# A lower bound from separate bonds, with squares for the couplings between them: two N–F σ bonds of nitrogen trifluoride with the three bonds at N in one plane

Nitrogen trifluoride (F₃N, SMILES FN(F)F, with its heavy atoms numbered from the left), with the three bonds at N in one plane. Bond lengths in Å: N–F3, N–F4 1.36. We keep 4 electrons in 4 atom-centred combinations of RHF/6-31G* orbitals, and freeze the other 30. They are 1 = sp(N→F3), 2 = sp(F3→N), 3 = sp(N→F4), 4 = sp(F4→N). Only the Coulomb integrals (pp|qq) and the larger exchange integrals (pq|pq) are kept, and the mean field of the others is included in h.

H = Σ h_pq E_pq + ½ Σ (pq|rs) (E_pq E_rs − δ_qr E_ps), where E_pq = a†_p↑ a_q↑ + a†_p↓ a_q↓. It is defined by these rounded integrals, in units of 5 millihartree, with h_pq = h_qp and (pq|rs) = (qp|rs) = (rs|pq). Any others are zero.
h11 = −465, h22 = −451, h33 = −465, h44 = −451, h12 = −92, h13 = −35, h14 = −5, h23 = −5, h24 = −5, h34 = −92
(11|11) = 185, (11|22) = 112, (11|33) = 139, (11|44) = 78, (22|22) = 216, (22|33) = 78, (22|44) = 54, (33|33) = 185, (33|44) = 112, (44|44) = 216
(13|13) = 11

Proved bounds are rounded outwards, the gaps between them come from the printed numbers, and a number after “at most” is rounded up. Means, estimates and other approximate numbers below are rounded one at a time, so a list of them can miss its exact total in the last digit, and one that shows as zero may just be small. The bounds and gains that are used to compare choices come from unrounded coefficients, so a proof with rounded ones can differ from them. Choices that are combined are tuned again together, so their gains do not simply add.

The aim is to bound the lowest energy E of 4 electrons from below, while solving nothing larger than two orbitals. Write E12 for E_pq with p = 1 and q = 2, n1 = E11, T12 = E12 + E21, d1 = n1 (n1 − 1)/2 for double occupation, and |X|² = X†X.

An exchange integral K = (pq|pq) contributes −½ K n_p n_q − 2K S_p·S_q + K P_pq to H, where S_p is the spin in orbital p and P_pq = (E_pq² + E_qp²)/2 moves a pair. Between fragments, count its first term as part of the Coulomb repulsion.

## Choosing the fragments

Keep together pairs of orbitals that form bonds in the Hartree–Fock state, and give each fragment the number of electrons that it has there, rounded:
A: orbitals 1 and 2, joined by h12 = −92, with two electrons
B: orbitals 3 and 4, joined by h34 = −92, with two electrons
Solving each bond in the mean field of the rest gives occupations near m = (0.9, 1.1, 0.9, 1.1). The potential that these put on each orbital from the other fragments is (205.95, 129.6, 205.95, 129.6). Measure each fragment's excess of electrons Q, and each bond's dipole D, from them:
QA = n1 + n2 − 2, QB = n3 + n4 − 2
DA = (n1 − n2)/2 + 0.1, DB = (n3 − n4)/2 + 0.1

Then, with the mean field's double counting as the constant,
H = −327.915 + HA + HB + W − 35 T13 − 5 T14 − 5 T23 − 5 T24 − 22 S1·S3 + 11 P13
HA = −259.05 n1 − 321.4 n2 + 185 d1 + 216 d2 + 112 n1 n2 − 92 T12
HB = −259.05 n3 − 321.4 n4 + 185 d3 + 216 d4 + 112 n3 n4 − 92 T34
W = 85.875 QA QB + 39.75 QA DB + 39.75 QB DA + 31.5 DA DB

## A trial state

Each bond's lowest singlet comes from a 3 × 3 matrix. With the electrons created in the order of their orbitals, up before down, the fragments' states are close to
φA = 33|20⟩ + 50|↑↓⟩ − 50|↓↑⟩ + 48|02⟩, with ⟨HA⟩ ≈ −617.03 and ⟨DA²⟩ ≈ 0.39
φB = 33|20⟩ + 50|↑↓⟩ − 50|↓↑⟩ + 48|02⟩, with ⟨HB⟩ ≈ −617.03 and ⟨DB²⟩ ≈ 0.39
From the unrounded means, their product Φ has an energy of about −1561.91. Mixing in a little of what the couplings do to it, in amounts that are tuned numerically with the whole of H, gives
ψ = (1 − 0.07 DA DB + 0.1 E13 + 0.03 E14 − 0.03 E23 + 0.02 E24 + 0.1 E31 + 0.03 E32 − 0.03 E41 + 0.02 E42) Φ
and summing exactly over its determinants shows that E ≤ −1566.62.

## A first bound

Each T lies between −2 and 2, so the hops between fragments contribute at least −100. Each P_pq − 2 S_p·S_q is at least −1, as its two parts act on different occupations, so the exchange contributes at least −11. W has only cross terms, and since 2xy ≥ −x² − y², it becomes a sum of squares once enough of each Q² and D² is added. What is added is subtracted from that fragment's Hamiltonian. The amounts are tuned numerically. A Q² costs nothing so long as the fragment still prefers its own number of electrons, but a D² costs its mean value, so the tuning keeps those small.

Completing squares exactly, with the last Q eliminated, confirms that
W + 116.6 QA² + 116.6 QB² + 21.2 DA² + 21.2 DB² ≥ 0.
Subtract from each fragment's Hamiltonian all the terms that were added for it to complete squares, and also μQ, with μ = −78, which changes nothing as the Q add up to zero. Its lowest levels with each number of electrons, rounded down, are then these.

| fragment | 0 | 1 | 2 | 3 | 4 |
| --- | --- | --- | --- | --- | --- |
| A | −622.62 | −586.82 | −625.43 | −583.29 | −622.52 |
| B | −622.62 | −586.82 | −625.43 | −583.29 | −622.52 |

Adding the lowest of each gives E ≥ −327.915 − 100 − 11 − 625.43 − 625.43 = −1689.775.

The lower bound is at most 123.16 below the upper bound. Evaluating each nonnegative part in ψ shows where that slack lies.

| part | slack |
| --- | --- |
| the bound on the hops | 91.40 |
| the bound on the exchange | 11.12 |
| the quadratic form | 18.30 |
| fragment A, above its lowest level | 1.17 |
| fragment B, above its lowest level | 1.17 |

## What to improve

The couplings lower the energy from Φ to ψ by only about 4.71, as they act at second order, while this bound pays for them at first order. The cure is to use squares whose large part gives zero on Φ.

For the hops, it may help to use each bond's bonding and antibonding orbitals, which are nearly full and nearly empty unless the bond is stretched. Name them after the bond, with a star for antibonding. Before normalizing, simple ones are
A = (3, 4) and A* = (4, −3) on orbitals 1 and 2, with ⟨nA*⟩ ≈ 0.03 in φA
B = (3, 4) and B* = (4, −3) on orbitals 3 and 4, with ⟨nB*⟩ ≈ 0.03 in φB
Between the normalized orbitals, the hops are
−20.6 T(A, B) − 15.8 T(A, B*) − 15.8 T(A*, B) − 19.4 T(A*, B*)

With the best coefficients, better squares would gain this much (computed, not proved).

| better squares for | gain |
| --- | --- |
| the hops as they stand | 49.48 |
| the hops in terms of bonding and antibonding orbitals | 79.72 |
| the exchange | 9.02 |
| the dipoles | 14.98 |

Combined with the exchange and the dipoles, the two ways of treating the hops would gain about 83.65 and 108.48 in all, when tuned together. Treat the hops in terms of bonding and antibonding orbitals, the exchange and the dipoles.

Besides rounding, two things can make a proof fall short: its tuning leaves safety margins, and it doesn't split a coupling between two fragments if either unrounded part would be under a fifth of it.

## Squares for the hops that Pauli's principle blocks

A hop τ T between two nearly full orbitals p and q can hardly act. Summing over spin, |α a_p† − τ a_q†|²/α = τ T_pq + α (2 − n_p) + (τ²/α)(2 − n_q), in which both new terms nearly vanish on Φ. Between two nearly empty orbitals, use |α a_p + τ a_q|²/α in the same way. With α tuned, and rounding up,
−20.6 T(A, B) + 20.6(2 − nA) + 20.6(2 − nB) ≥ 0
−19.4 T(A*, B*) + 19.4 nA* + 19.4 nB* ≥ 0

## Squares for the charge transfer

Let [Q > 0] and [Q < 0] project on too many and too few electrons in the fragment of orbital p. Removing an electron from p either starts from Q > 0 or ends at Q < 0, so, summing over spin,
|α a_p [Q > 0] + τ a_q|²/α + |α′ a_p† [Q < 0] − τ a_q†|²/α′ = τ T_pq + α n_p [Q > 0] + (τ²/α) n_q + α′ (2 − n_p) [Q < 0] + (τ²/α′)(2 − n_q).
The terms with α and α′ act only on ionized fragments, whose levels have room to come down. A hop's coefficient can be split into a part τ for each of its ends, to use the room in both fragments. With tuned values, and rounding up,
−9.76 T(A, B*) + 11.7 nA [QA > 0] + 8.15 nB* + 63(2 − nA) [QA < 0] + 1.52(2 − nB*) ≥ 0
−6.04 T(A, B*) + 39 nB* [QB > 0] + 0.94 nA + 7.31(2 − nB*) [QB < 0] + 5(2 − nA) ≥ 0
−6.04 T(A*, B) + 39 nA* [QA > 0] + 0.94 nB + 7.43(2 − nA*) [QA < 0] + 4.92(2 − nB) ≥ 0
−9.76 T(A*, B) + 11.7 nB [QB > 0] + 8.15 nA* + 63(2 − nB) [QB < 0] + 1.52(2 − nA*) ≥ 0

## Squares for the exchange

The spin S_p of one orbital in a bond turns the bond's singlet into its triplet. So does the anti-Hermitian spin current S_pq − S_qp, where S_pq = ½ a_p† σ a_q with σ the Pauli matrices. A combination Y of the two annihilates the singlet if, apart from its sign, the current's coefficient is the covalent amplitude divided by the sum of the ionic ones. Rounding that gives
Y1 = S1 − 0.62(S12 − S21)
Y3 = S3 − 0.62(S34 − S43)

For a spin S_r in another fragment, summing over components, |α Y_p + ½ τ S_r|²/α = τ S_p·S_r + α |Y_p|² + (τ²/4α) S_r², and α can grow until an excited level of p's fragment comes down to its ground state. With tuned values, and rounding up,
−11 S1·S3 + 22|Y1|² + 1.38 S3² ≥ 0
−11 S1·S3 + 22|Y3|² + 1.38 S1² ≥ 0

Removing a pair from orbital p, with b_p = a_p↓ a_p↑, either starts from Q > 0 in its fragment or ends at Q < −1. With brackets for the projectors on these, and e_p = 1 − n_p + d_p for an empty orbital, the squares |α b_p [Q > 0] + τ b_q|²/α + |α′ b_p† [Q < −1] + τ b_q†|²/α′ give, after rounding up,
6 P13 + 12 d1 [QA > 0] + 3 d3 + 68 e1 [QA < −1] + 0.53 e3 ≥ 0
5 P13 + 10 d3 [QB > 0] + 2.5 d1 + 67 e3 [QB < −1] + 0.38 e1 ≥ 0

## Squares for the dispersion

Give half of each product of two dipoles to each of its bonds. The terms of W with a dipole are then Σ D V, where the fields are
VA = 39.75 QB + 15.75 DB
VB = 39.75 QA + 15.75 DA
D doesn't vanish on a bond's state φ, but the anti-Hermitian current E_pq − E_qp excites φ in nearly the same way. So R = D + y (E_pq − E_qp) nearly annihilates it, when y minimizes the length of Rφ:
RA = DA − 0.4(E12 − E21), with ⟨|RA|²⟩ ≈ 0.003 in φA
RB = DB − 0.4(E34 − E43), with ⟨|RB|²⟩ ≈ 0.003 in φB
The current drops out of the cross term of the square w |R + V/2w|² = w |R|² + D V + V²/4w, because it commutes with V. That replaces D V by −V²/4w, a polarization energy, and subtracts w |R|² from the bond's Hamiltonian. So w can grow until that brings one of the bond's other levels down to φ. Tuning all the coefficients together gives w = 69.7 for A and w = 70.4 for B. What is left of W is its terms with two Q, which we call W′.

## The improved bound

Completing squares exactly, with the last Q eliminated, confirms that
W′ − VA²/278.8 − VB²/281.6 + 52.3 QA² + 53.1 QB² + 2.2 DA² + 2.2 DB² ≥ 0.
Subtract from each fragment's Hamiltonian all the terms that were added for it to complete squares, and also μQ, with μ = −74, which changes nothing as the Q add up to zero. Its lowest levels with each number of electrons, rounded down, are then these.

| fragment | 0 | 1 | 2 | 3 | 4 |
| --- | --- | --- | --- | --- | --- |
| A | −621.40 | −625.18 | −626.78 | −625.51 | −546.70 |
| B | −623.36 | −625.75 | −626.87 | −625.55 | −548.41 |

Adding the lowest of each gives E ≥ −327.915 − 626.78 − 626.87 = −1581.565.

The lower bound is at most 14.95 below the upper bound. Evaluating each nonnegative part in ψ shows where that slack lies.

| part | slack |
| --- | --- |
| the squares for T(A, B) | 2.45 |
| the squares for T(A, B*) | 2.49 |
| the squares for T(A*, B) | 2.48 |
| the squares for T(A*, B*) | 0.84 |
| the squares for S1·S3 | 1.40 |
| the squares for P13 | 1.16 |
| the square with RA | 0.39 |
| the square with RB | 0.39 |
| the quadratic form | 1.15 |
| fragment A, above its lowest level | 1.11 |
| fragment B, above its lowest level | 1.09 |

## Result

So, rounding outwards, −1581.57 ≤ E ≤ −1566.62 is proved for this Hamiltonian. The window is 14.95 wide (about 75 millihartree). Diagonalizing in floating point gives E ≈ −1566.69, which isn't part of the proof.

# The same method for two N–F σ bonds of nitrogen trifluoride with the three bonds at N each 24° out of plane

Nitrogen trifluoride (F₃N, SMILES FN(F)F, with its heavy atoms numbered from the left), with the three bonds at N each 24° out of plane. Bond lengths in Å: N–F3, N–F4 1.36. We keep 4 electrons in 4 atom-centred combinations of RHF/6-31G* orbitals, and freeze the other 30. They are 1 = sp(N→F3), 2 = sp(F3→N), 3 = sp(N→F4), 4 = sp(F4→N). Only the Coulomb integrals (pp|qq) and the larger exchange integrals (pq|pq) are kept, and the mean field of the others is included in h.

H = Σ h_pq E_pq + ½ Σ (pq|rs) (E_pq E_rs − δ_qr E_ps), where E_pq = a†_p↑ a_q↑ + a†_p↓ a_q↓. It is defined by these rounded integrals, in units of 5 millihartree, with h_pq = h_qp and (pq|rs) = (qp|rs) = (rs|pq). Any others are zero.
h11 = −463, h22 = −472, h33 = −463, h44 = −472, h12 = −90, h13 = −17, h14 = −12, h23 = −12, h24 = −5, h34 = −90
(11|11) = 179, (11|22) = 109, (11|33) = 148, (11|44) = 83, (22|22) = 220, (22|33) = 83, (22|44) = 58, (33|33) = 179, (33|44) = 109, (44|44) = 220
(13|13) = 13

The aim is to bound the lowest energy E of 4 electrons from below, while solving nothing larger than two orbitals.

## Choosing the fragments

Keep together pairs of orbitals that form bonds in the Hartree–Fock state, and give each fragment the number of electrons that it has there, rounded:
A: orbitals 1 and 2, joined by h12 = −90, with two electrons
B: orbitals 3 and 4, joined by h34 = −90, with two electrons
Solving each bond in the mean field of the rest gives occupations near m = (0.8, 1.2, 0.8, 1.2). The potential that these put on each orbital from the other fragments is (212.8, 136, 212.8, 136). Measure each fragment's excess of electrons Q, and each bond's dipole D, from them:
QA = n1 + n2 − 2, QB = n3 + n4 − 2
DA = (n1 − n2)/2 + 0.2, DB = (n3 − n4)/2 + 0.2

Then, with the mean field's double counting as the constant,
H = −333.44 + HA + HB + W − 17 T13 − 12 T14 − 12 T23 − 5 T24 − 26 S1·S3 + 13 P13
HA = −250.2 n1 − 336 n2 + 179 d1 + 220 d2 + 109 n1 n2 − 90 T12
HB = −250.2 n3 − 336 n4 + 179 d3 + 220 d4 + 109 n3 n4 − 90 T34
W = 91.375 QA QB + 41.75 QA DB + 41.75 QB DA + 33.5 DA DB

## A trial state

Each bond's lowest singlet comes from a 3 × 3 matrix. With the electrons created in the order of their orbitals, up before down, the fragments' states are close to
φA = 29|20⟩ + 48|↑↓⟩ − 48|↓↑⟩ + 50|02⟩, with ⟨HA⟩ ≈ −624.53 and ⟨DA²⟩ ≈ 0.38
φB = 29|20⟩ + 48|↑↓⟩ − 48|↓↑⟩ + 50|02⟩, with ⟨HB⟩ ≈ −624.53 and ⟨DB²⟩ ≈ 0.38
From the unrounded means, their product Φ has an energy of about −1582.49. Mixing in a little of what the couplings do to it, in amounts that are tuned numerically with the whole of H, gives
ψ = (1 − 0.07 DA DB + 0.05 E13 + 0.03 E14 + 0.02 E24 + 0.05 E31 + 0.03 E32 + 0.02 E42) Φ
and summing exactly over its determinants shows that E ≤ −1584.17.

## A first bound

Each T lies between −2 and 2, so the hops between fragments contribute at least −92. Each P_pq − 2 S_p·S_q is at least −1, as its two parts act on different occupations, so the exchange contributes at least −13.

Completing squares exactly, with the last Q eliminated, confirms that
W + 115.2 QA² + 115.2 QB² + 23.1 DA² + 23.1 DB² ≥ 0.
Subtract from each fragment's Hamiltonian all the terms that were added for it to complete squares, and also μQ, with μ = −84, which changes nothing as the Q add up to zero. Its lowest levels with each number of electrons, rounded down, are then these.

| fragment | 0 | 1 | 2 | 3 | 4 |
| --- | --- | --- | --- | --- | --- |
| A | −629.73 | −596.81 | −633.45 | −591.44 | −631.13 |
| B | −629.73 | −596.81 | −633.45 | −591.44 | −631.13 |

Adding the lowest of each gives E ≥ −333.44 − 92 − 13 − 633.45 − 633.45 = −1705.34.

The lower bound is at most 121.17 below the upper bound.

| part | slack |
| --- | --- |
| the bound on the hops | 89.73 |
| the bound on the exchange | 13.03 |
| the quadratic form | 17.31 |
| fragment A, above its lowest level | 0.55 |
| fragment B, above its lowest level | 0.55 |

## What to improve

The couplings lower the energy from Φ to ψ by only about 1.68, as they act at second order, while this bound pays for them at first order.

For the hops, it may help to use each bond's bonding and antibonding orbitals, which are nearly full and nearly empty unless the bond is stretched. Before normalizing, simple ones are
A = (3, 4) and A* = (4, −3) on orbitals 1 and 2, with ⟨nA*⟩ ≈ 0.03 in φA
B = (3, 4) and B* = (4, −3) on orbitals 3 and 4, with ⟨nB*⟩ ≈ 0.03 in φB
Between the normalized orbitals, the hops are
−20.84 T(A, B) − 9.12 T(A, B*) − 9.12 T(A*, B) − 1.16 T(A*, B*)

With the best coefficients, better squares would gain this much (computed, not proved).

| better squares for | gain |
| --- | --- |
| the hops as they stand | 46.60 |
| the hops in terms of bonding and antibonding orbitals | 83.26 |
| the exchange | 10.51 |
| the dipoles | 16.46 |

Combined with the exchange and the dipoles, the two ways of treating the hops would gain about 83.92 and 114.12 in all, when tuned together. Treat the hops in terms of bonding and antibonding orbitals, the exchange and the dipoles.

## Squares for the hops that Pauli's principle blocks

With α tuned, and rounding up,
−20.84 T(A, B) + 20.9(2 − nA) + 20.79(2 − nB) ≥ 0
−1.16 T(A*, B*) + 1.1 nA* + 1.23 nB* ≥ 0

## Squares for the charge transfer

With tuned values, and rounding up,
−3.8 T(A, B*) + 5.9 nA [QA > 0] + 2.45 nB* + 43(2 − nA) [QA < 0] + 0.34(2 − nB*) ≥ 0
−5.32 T(A, B*) + 59 nB* [QB > 0] + 0.48 nA + 9.39(2 − nB*) [QB < 0] + 3.02(2 − nA) ≥ 0
−5.32 T(A*, B) + 59 nA* [QA > 0] + 0.48 nB + 9.02(2 − nA*) [QA < 0] + 3.14(2 − nB) ≥ 0
−3.8 T(A*, B) + 6 nB [QB > 0] + 2.41 nA* + 43(2 − nB) [QB < 0] + 0.34(2 − nA*) ≥ 0

## Squares for the exchange

The spin S_p of one orbital in a bond turns the bond's singlet into its triplet. So does the anti-Hermitian spin current S_pq − S_qp, where S_pq = ½ a_p† σ a_q with σ the Pauli matrices. A combination Y of the two annihilates the singlet if, apart from its sign, the current's coefficient is the covalent amplitude divided by the sum of the ionic ones. Rounding that gives
Y1 = S1 − 0.61(S12 − S21)
Y3 = S3 − 0.61(S34 − S43)

With tuned values, and rounding up,
−13 S1·S3 + 43|Y1|² + 0.99 S3² ≥ 0
−13 S1·S3 + 44|Y3|² + 0.97 S1² ≥ 0

Removing a pair from orbital p, with b_p = a_p↓ a_p↑, either starts from Q > 0 in its fragment or ends at Q < −1. With brackets for the projectors on these, and e_p = 1 − n_p + d_p for an empty orbital, the squares |α b_p [Q > 0] + τ b_q|²/α + |α′ b_p† [Q < −1] + τ b_q†|²/α′ give
6 P13 + 20 d1 [QA > 0] + 1.8 d3 + 64 e1 [QA < −1] + 0.57 e3 ≥ 0
7 P13 + 22 d3 [QB > 0] + 2.23 d1 + 68 e3 [QB < −1] + 0.73 e1 ≥ 0

## Squares for the dispersion

The terms of W with a dipole are then Σ D V, where the fields are
VA = 41.75 QB + 16.75 DB
VB = 41.75 QA + 16.75 DA
D doesn't vanish on a bond's state φ, but the anti-Hermitian current E_pq − E_qp excites φ in nearly the same way. So R = D + y (E_pq − E_qp) nearly annihilates it, when y minimizes the length of Rφ:
RA = DA − 0.39(E12 − E21), with ⟨|RA|²⟩ ≈ 0.002 in φA
RB = DB − 0.39(E34 − E43), with ⟨|RB|²⟩ ≈ 0.002 in φB
Tuning all the coefficients together gives w = 79.9 for A and w = 78.1 for B.

## The improved bound

Completing squares exactly, with the last Q eliminated, confirms that
W′ − VA²/319.6 − VB²/312.4 + 58.8 QA² + 57.2 QB² + 1.7 DA² + 1.7 DB² ≥ 0.
Subtract from each fragment's Hamiltonian all the terms that were added for it to complete squares, and also μQ, with μ = −85, which changes nothing as the Q add up to zero. Its lowest levels with each number of electrons, rounded down, are then these.

| fragment | 0 | 1 | 2 | 3 | 4 |
| --- | --- | --- | --- | --- | --- |
| A | −625.76 | −628.27 | −628.96 | −627.44 | −565.88 |
| B | −623.89 | −627.42 | −628.89 | −627.09 | −561.52 |

Adding the lowest of each gives E ≥ −333.44 − 628.96 − 628.89 = −1591.29.

The lower bound is at most 7.12 below the upper bound.

| part | slack |
| --- | --- |
| the squares for T(A, B) | 1.29 |
| the squares for T(A, B*) | 0.88 |
| the squares for T(A*, B) | 0.89 |
| the squares for T(A*, B*) | 0.05 |
| the squares for S1·S3 | 0.92 |
| the squares for P13 | 0.91 |
| the square with RA | 0.28 |
| the square with RB | 0.28 |
| the quadratic form | 0.67 |
| fragment A, above its lowest level | 0.46 |
| fragment B, above its lowest level | 0.48 |
| rounding of the total and of the rows above | 0.01 |

## Result

So −1591.29 ≤ E ≤ −1584.17 is proved for this Hamiltonian. The window is 7.12 wide (about 36 millihartree). Diagonalizing in floating point gives E ≈ −1584.36, which isn't part of the proof.

# The same method for two N–F σ bonds of nitrogen trifluoride with the three bonds at N each 40° out of plane

Nitrogen trifluoride (F₃N, SMILES FN(F)F, with its heavy atoms numbered from the left), with the three bonds at N each 40° out of plane. Bond lengths in Å: N–F3, N–F4 1.36. We keep 4 electrons in 4 atom-centred combinations of RHF/6-31G* orbitals, and freeze the other 30. They are 1 = sp(N→F3), 2 = sp(F3→N), 3 = sp(N→F4), 4 = sp(F4→N). Only the Coulomb integrals (pp|qq) and the larger exchange integrals (pq|pq) are kept, and the mean field of the others is included in h.

H = Σ h_pq E_pq + ½ Σ (pq|rs) (E_pq E_rs − δ_qr E_ps), where E_pq = a†_p↑ a_q↑ + a†_p↓ a_q↓. It is defined by these rounded integrals, in units of 5 millihartree, with h_pq = h_qp and (pq|rs) = (qp|rs) = (rs|pq). Any others are zero.
h11 = −462, h22 = −473, h33 = −462, h44 = −473, h12 = −85, h13 = −8, h14 = −21, h23 = −21, h24 = −8, h34 = −85
(11|11) = 177, (11|22) = 107, (11|33) = 148, (11|44) = 84, (22|22) = 218, (22|33) = 84, (22|44) = 66, (33|33) = 177, (33|44) = 107, (44|44) = 218
(13|13) = 13

The aim is to bound the lowest energy E of 4 electrons from below, while solving nothing larger than two orbitals.

## Choosing the fragments

Keep together pairs of orbitals that form bonds in the Hartree–Fock state, and give each fragment the number of electrons that it has there, rounded:
A: orbitals 1 and 2, joined by h12 = −85, with two electrons
B: orbitals 3 and 4, joined by h34 = −85, with two electrons
Solving each bond in the mean field of the rest gives occupations near m = (0.8, 1.2, 0.8, 1.2). The potential that these put on each orbital from the other fragments is (214, 146.4, 214, 146.4). Measure each fragment's excess of electrons Q, and each bond's dipole D, from them:
QA = n1 + n2 − 2, QB = n3 + n4 − 2
DA = (n1 − n2)/2 + 0.2, DB = (n3 − n4)/2 + 0.2

Then, with the mean field's double counting as the constant,
H = −346.88 + HA + HB + W − 8 T13 − 21 T14 − 21 T23 − 8 T24 − 26 S1·S3 + 13 P13
HA = −248 n1 − 326.6 n2 + 177 d1 + 218 d2 + 107 n1 n2 − 85 T12
HB = −248 n3 − 326.6 n4 + 177 d3 + 218 d4 + 107 n3 n4 − 85 T34
W = 93.875 QA QB + 37.75 QA DB + 37.75 QB DA + 39.5 DA DB

## A trial state

Each bond's lowest singlet comes from a 3 × 3 matrix. With the electrons created in the order of their orbitals, up before down, the fragments' states are close to
φA = 30|20⟩ + 50|↑↓⟩ − 50|↓↑⟩ + 50|02⟩, with ⟨HA⟩ ≈ −603.94 and ⟨DA²⟩ ≈ 0.37
φB = 30|20⟩ + 50|↑↓⟩ − 50|↓↑⟩ + 50|02⟩, with ⟨HB⟩ ≈ −603.94 and ⟨DB²⟩ ≈ 0.37
From the unrounded means, their product Φ has an energy of about −1554.76. Mixing in a little of what the couplings do to it, in amounts that are tuned numerically with the whole of H, gives
ψ = (1 − 0.09 DA DB + 0.03 E13 + 0.05 E14 + 0.03 E23 + 0.02 E24 + 0.03 E31 + 0.05 E32 + 0.03 E41 + 0.02 E42) Φ
and summing exactly over its determinants shows that E ≤ −1555.72.

## A first bound

Each T lies between −2 and 2, so the hops between fragments contribute at least −116. Each P_pq − 2 S_p·S_q is at least −1, as its two parts act on different occupations, so the exchange contributes at least −13.

Completing squares exactly, with the last Q eliminated, confirms that
W + 111.6 QA² + 111.6 QB² + 25.3 DA² + 25.3 DB² ≥ 0.
Subtract from each fragment's Hamiltonian all the terms that were added for it to complete squares, and also μQ, with μ = −82, which changes nothing as the Q add up to zero. Its lowest levels with each number of electrons, rounded down, are then these.

| fragment | 0 | 1 | 2 | 3 | 4 |
| --- | --- | --- | --- | --- | --- |
| A | −611.42 | −579.88 | −613.64 | −573.45 | −609.62 |
| B | −611.42 | −579.88 | −613.64 | −573.45 | −609.62 |

Adding the lowest of each gives E ≥ −346.88 − 116 − 13 − 613.64 − 613.64 = −1703.16.

The lower bound is at most 147.44 below the upper bound.

| part | slack |
| --- | --- |
| the bound on the hops | 115.02 |
| the bound on the exchange | 13.02 |
| the quadratic form | 17.99 |
| fragment A, above its lowest level | 0.70 |
| fragment B, above its lowest level | 0.70 |
| rounding of the total and of the rows above | 0.01 |

## What to improve

The couplings lower the energy from Φ to ψ by only about 0.96, as they act at second order, while this bound pays for them at first order.

For the hops, it may help to use each bond's bonding and antibonding orbitals, which are nearly full and nearly empty unless the bond is stretched. Before normalizing, simple ones are
A = (3, 4) and A* = (4, −3) on orbitals 1 and 2, with ⟨nA*⟩ ≈ 0.03 in φA
B = (3, 4) and B* = (4, −3) on orbitals 3 and 4, with ⟨nB*⟩ ≈ 0.03 in φB
Between the normalized orbitals, the hops are
−28.16 T(A, B) − 5.88 T(A, B*) − 5.88 T(A*, B) + 12.16 T(A*, B*)

With the best coefficients, better squares would gain this much (computed, not proved).

| better squares for | gain |
| --- | --- |
| the hops as they stand | 46.69 |
| the hops in terms of bonding and antibonding orbitals | 108.47 |
| the exchange | 10.28 |
| the dipoles | 18.07 |

Combined with the exchange and the dipoles, the two ways of treating the hops would gain about 84.34 and 137.98 in all, when tuned together. Treat the hops in terms of bonding and antibonding orbitals, the exchange and the dipoles.

## Squares for the hops that Pauli's principle blocks

With α tuned, and rounding up,
−28.16 T(A, B) + 28.1(2 − nA) + 28.23(2 − nB) ≥ 0
12.16 T(A*, B*) + 12.1 nA* + 12.23 nB* ≥ 0

## Squares for the charge transfer

With tuned values, and rounding up,
−2.8 T(A, B*) + 6 nA [QA > 0] + 1.31 nB* + 35(2 − nA) [QA < 0] + 0.23(2 − nB*) ≥ 0
−3.08 T(A, B*) + 37 nB* [QB > 0] + 0.26 nA + 8.1(2 − nB*) [QB < 0] + 1.18(2 − nA) ≥ 0
−3.08 T(A*, B) + 37 nA* [QA > 0] + 0.26 nB + 7.6(2 − nA*) [QA < 0] + 1.25(2 − nB) ≥ 0
−2.8 T(A*, B) + 6.1 nB [QB > 0] + 1.29 nA* + 36(2 − nB) [QB < 0] + 0.22(2 − nA*) ≥ 0

## Squares for the exchange

The spin S_p of one orbital in a bond turns the bond's singlet into its triplet. So does the anti-Hermitian spin current S_pq − S_qp, where S_pq = ½ a_p† σ a_q with σ the Pauli matrices. A combination Y of the two annihilates the singlet if, apart from its sign, the current's coefficient is the covalent amplitude divided by the sum of the ionic ones. Rounding that gives
Y1 = S1 − 0.63(S12 − S21)
Y3 = S3 − 0.63(S34 − S43)

With tuned values, and rounding up,
−13 S1·S3 + 36|Y1|² + 1.18 S3² ≥ 0
−13 S1·S3 + 36|Y3|² + 1.18 S1² ≥ 0

Removing a pair from orbital p, with b_p = a_p↓ a_p↑, either starts from Q > 0 in its fragment or ends at Q < −1. With brackets for the projectors on these, and e_p = 1 − n_p + d_p for an empty orbital, the squares |α b_p [Q > 0] + τ b_q|²/α + |α′ b_p† [Q < −1] + τ b_q†|²/α′ give
6 P13 + 20 d1 [QA > 0] + 1.8 d3 + 49 e1 [QA < −1] + 0.74 e3 ≥ 0
7 P13 + 23 d3 [QB > 0] + 2.14 d1 + 53 e3 [QB < −1] + 0.93 e1 ≥ 0

## Squares for the dispersion

The terms of W with a dipole are then Σ D V, where the fields are
VA = 37.75 QB + 19.75 DB
VB = 37.75 QA + 19.75 DA
D doesn't vanish on a bond's state φ, but the anti-Hermitian current E_pq − E_qp excites φ in nearly the same way. So R = D + y (E_pq − E_qp) nearly annihilates it, when y minimizes the length of Rφ:
RA = DA − 0.38(E12 − E21), with ⟨|RA|²⟩ ≈ 0.002 in φA
RB = DB − 0.38(E34 − E43), with ⟨|RB|²⟩ ≈ 0.002 in φB
Tuning all the coefficients together gives w = 63.3 for A and w = 62.5 for B.

## The improved bound

Completing squares exactly, with the last Q eliminated, confirms that
W′ − VA²/253.2 − VB²/250 + 62.8 QA² + 60.9 QB² + 2.6 DA² + 2.5 DB² ≥ 0.
Subtract from each fragment's Hamiltonian all the terms that were added for it to complete squares, and also μQ, with μ = −78, which changes nothing as the Q add up to zero. Its lowest levels with each number of electrons, rounded down, are then these.

| fragment | 0 | 1 | 2 | 3 | 4 |
| --- | --- | --- | --- | --- | --- |
| A | −603.97 | −607.38 | −609.22 | −607.89 | −559.48 |
| B | −603.56 | −607.54 | −609.16 | −607.91 | −555.00 |

Adding the lowest of each gives E ≥ −346.88 − 609.22 − 609.16 = −1565.26.

The lower bound is at most 9.54 below the upper bound.

| part | slack |
| --- | --- |
| the squares for T(A, B) | 1.96 |
| the squares for T(A, B*) | 0.64 |
| the squares for T(A*, B) | 0.62 |
| the squares for T(A*, B*) | 0.90 |
| the squares for S1·S3 | 1.09 |
| the squares for P13 | 0.97 |
| the square with RA | 0.36 |
| the square with RB | 0.37 |
| the quadratic form | 0.78 |
| fragment A, above its lowest level | 0.90 |
| fragment B, above its lowest level | 0.95 |

## Result

So −1565.26 ≤ E ≤ −1555.72 is proved for this Hamiltonian. The window is 9.54 wide (about 48 millihartree). Diagonalizing in floating point gives E ≈ −1555.99, which isn't part of the proof.